First hole band in a continuum model of alternately twisted trilayer WS₂ at 2.5°

Take a moiré period of 7.3 nm and a mass of 0.4 mₑ, rounded so that a wave p = (h, j), in reciprocal vectors 60° apart, costs 94|p|² = 94(h² + hj + j²) meV. Summing over g = (1, 0), (−1, 1), (0, −1), and with illustrative couplings, one valley's holes see −10 Σ cos(g·r + 75°) in layer 1, −20 Σ cos(g·r − 75°) in layer 2 and −10 Σ cos(g·r + 75°) in layer 3. Tunnelling out of layer 2 multiplies by −24 Σ exp(iq·r), over q = (−1/3, −1/3), (2/3, −1/3), (−1/3, 2/3). Bloch vector k has p = k + G + K in layers 1 and 3 and k + G − K in layer 2, with K = (1/3, 1/3). G is any reciprocal vector. With bands E₁(k) ≤ E₂(k) ≤ …, bound the first one's width W and the gap Δ = min E₂ − max E₁, and test whether the band is topological.

Bounds not marked as approximate are rounded outwards (lower ones down, upper ones up), scaled squared distances up and margins down. Percentages and bounds on W and Δ come from the printed numbers.

The potential is at least −42.5 and the tunnelling at most 101.9 in norm, so H ≥ 94|p|² − 144.4. Using that on the waves beyond a cutoff, in the Schur complement, gives a lower matrix to set against Ritz's. At Γ and ±K, combine each wave with its turns by 120°, which takes (1, 0) to (−1, 1), and by 240°, weighted by 1, ωᵐ and ω²ᵐ, with ω = exp(2πi/3). H conserves this rotation index m, and the waves with |p|² ≤ 1/3 give these small matrices:

k | m | layer: diagonal entry | size of coupling | lowest level ≤ | with more waves
Γ | 0 | 1: 94/3 − 10 cos 75° ≈ 28.745; 2: 94/3 − 20 cos 75° ≈ 26.157; 3: 94/3 − 10 cos 75° ≈ 28.745 | 48, 48 | −40.44 | [−49.73, −49.72]
Γ | 1 | 1: 94/3 − 10 cos 195° ≈ 40.99; 2: 94/3 − 20 cos 195° ≈ 50.65; 3: 94/3 − 10 cos 195° ≈ 40.99 | 24, 24 | 11.54 | [−7.80, −7.79]
Γ | 2 | 1: 94/3 − 10 cos 315° ≈ 24.26; 2: 94/3 − 20 cos 315° ≈ 17.19; 3: 94/3 − 10 cos 315° ≈ 24.26 | 24, 24 | −13.39 | [−18.73, −18.72]
K | 0 | 1: 94/3 − 10 cos 75° ≈ 28.75; 2: 0; 3: 94/3 − 10 cos 75° ≈ 28.75 | 24√3, 24√3 | −46.14 | [−57.53, −57.52]
K | 1 | 1: 94/3 − 10 cos 315° ≈ 24.262; 3: 94/3 − 10 cos 315° ≈ 24.262 | 0 | 24.27 | [−1.34, −1.33]
K | 2 | 1: 94/3 − 10 cos 195° ≈ 40.993; 3: 94/3 − 10 cos 195° ≈ 40.993 | 0 | 41.00 | [3.62, 3.63]
−K | 0 | 1: 0; 2: 94/3 − 20 cos 75° ≈ 26.16; 3: 0 | 24√3, 24√3 | −47.14 | [−57.08, −57.07]
−K | 1 | 2: 94/3 − 20 cos 315° ≈ 17.191 | – | 17.20 | [−7.50, −7.49]
−K | 2 | 2: 94/3 − 20 cos 195° ≈ 50.652 | – | 50.66 | [7.14, 7.15]

In the whole zone |k| ≤ 1/√3, and one lower matrix serves for all levels below 0 if the omitted waves lie higher:

waves | omitted waves at least | upper − lower for E₁ and E₂ at the corners
36 | 94(√(13/3) − 1/√3)² − 144.4 ≈ 68 | up to about 3.6
63 | 94(√(19/3) − 1/√3)² − 144.4 ≈ 209 | up to about 0.051
108 | 94(√(31/3) − 1/√3)² − 144.4 ≈ 509 | up to about 6.6×10⁻⁵

The rotations and a mirror with complex conjugation leave 1/6 of the zone, a triangle with corners Γ = (0, 0), K′ = (2/3, −1/3) and K = (1/3, 1/3) (K′ is equivalent to −K). Cut it into cells, and let μ ≤ E₁ be the lower matrix's least eigenvalue. For any point c, μ − 94|k − c|² is concave in k, so its least value at the corners bounds the whole cell. With rounded entries, four triangles give E₁ ≥ −62.00:

corners | μ there | c | 94 × squared distance to c | least difference
Γ, (1/3, −1/6), (1/6, 1/6) | −49.73, −54.36, −54.56 | (0.25, 0) | 5.88, 1.96, 1.96 | −56.52
(1/6, 1/6), (1/3, −1/6), K | −54.56, −54.36, −57.53 | (0.33, 0.12) | 2.00, 7.64, 4.35 | −62.00
(1/3, −1/6), (1/2, 0), K | −54.36, −56.58, −57.53 | (0.33, 0.12) | 7.64, 2.16, 4.35 | −62.00
(1/3, −1/6), K′, (1/2, 0) | −54.36, −57.08, −56.58 | (0.56, −0.18) | 4.57, 1.75, 2.37 | −58.95

From above, freeze each cell's lowest state at its centre. Its energy is convex in k, so the corners prove E₁ ≤ −45.74:

corners | frozen state's energy there
Γ, (1/3, −1/6), (1/6, 1/6) | −45.74, −50.91, −51.08
(1/6, 1/6), (1/3, −1/6), K | −53.73, −46.76, −53.12
(1/3, −1/6), (1/2, 0), K | −48.19, −55.99, −51.74
(1/3, −1/6), K′, (1/2, 0) | −52.66, −54.97, −53.88

E₂ is bounded from below like E₁, after adding to the lower matrix a large multiple of the projector on the centre's lowest state, which has rank one. Conversely, E₁ ≤ −57.52837 at K, E₁ ≥ −49.72609 at Γ and E₂ ≤ −18.72177 at Γ, so Δ ≤ 31.00432 and W ≥ 7.80228. The slack is the distance to that, as a share of it. Now bisect the worst cell repeatedly, each half keeping its parent's bound if that is better. Here the corner values and distances aren't rounded.

triangles, at most | min E₁ ≥ | max E₁ ≤ | min E₂ ≥ | W ≤ | slack | time
4 | −61.93 | −45.74 | −20.24 | 16.19 | 108% | 0.4 s
16 | −57.74 | −49.67 | −18.73 | 8.07 | 3.4% | 1.7 s
64 | −57.52839 | −49.72608 | −18.72460 | 7.80231 | 0.00038% | 4.1 s

So 7.80228 ≤ W ≤ 7.80231 and 31.00148 ≤ Δ ≤ 31.00432 meV. The band is isolated, with Δ/W ≥ 3.9, and has m = 0, 0 and 0 at Γ, K and −K. Up to sign, their sum is the Chern number modulo 3, so that is a multiple of 3, perhaps zero.

As the bias (half of which is added to layer 1, and half taken from the last layer) varies from its 0 meV, these are the lowest state's m and the least margin by which it lies below the next:

bias | Γ | K | −K
0 | 0, by 30 | 0, by 56 | 0, by 49
5 | 0, by 30 | 0, by 56 | 0, by 49
15 | 0, by 30 | 0, by 54 | 0, by 49
40 | 0, by 29 | 0, by 48 | 0, by 52
80 | 0, by 25 | 0, by 38 | 0, by 59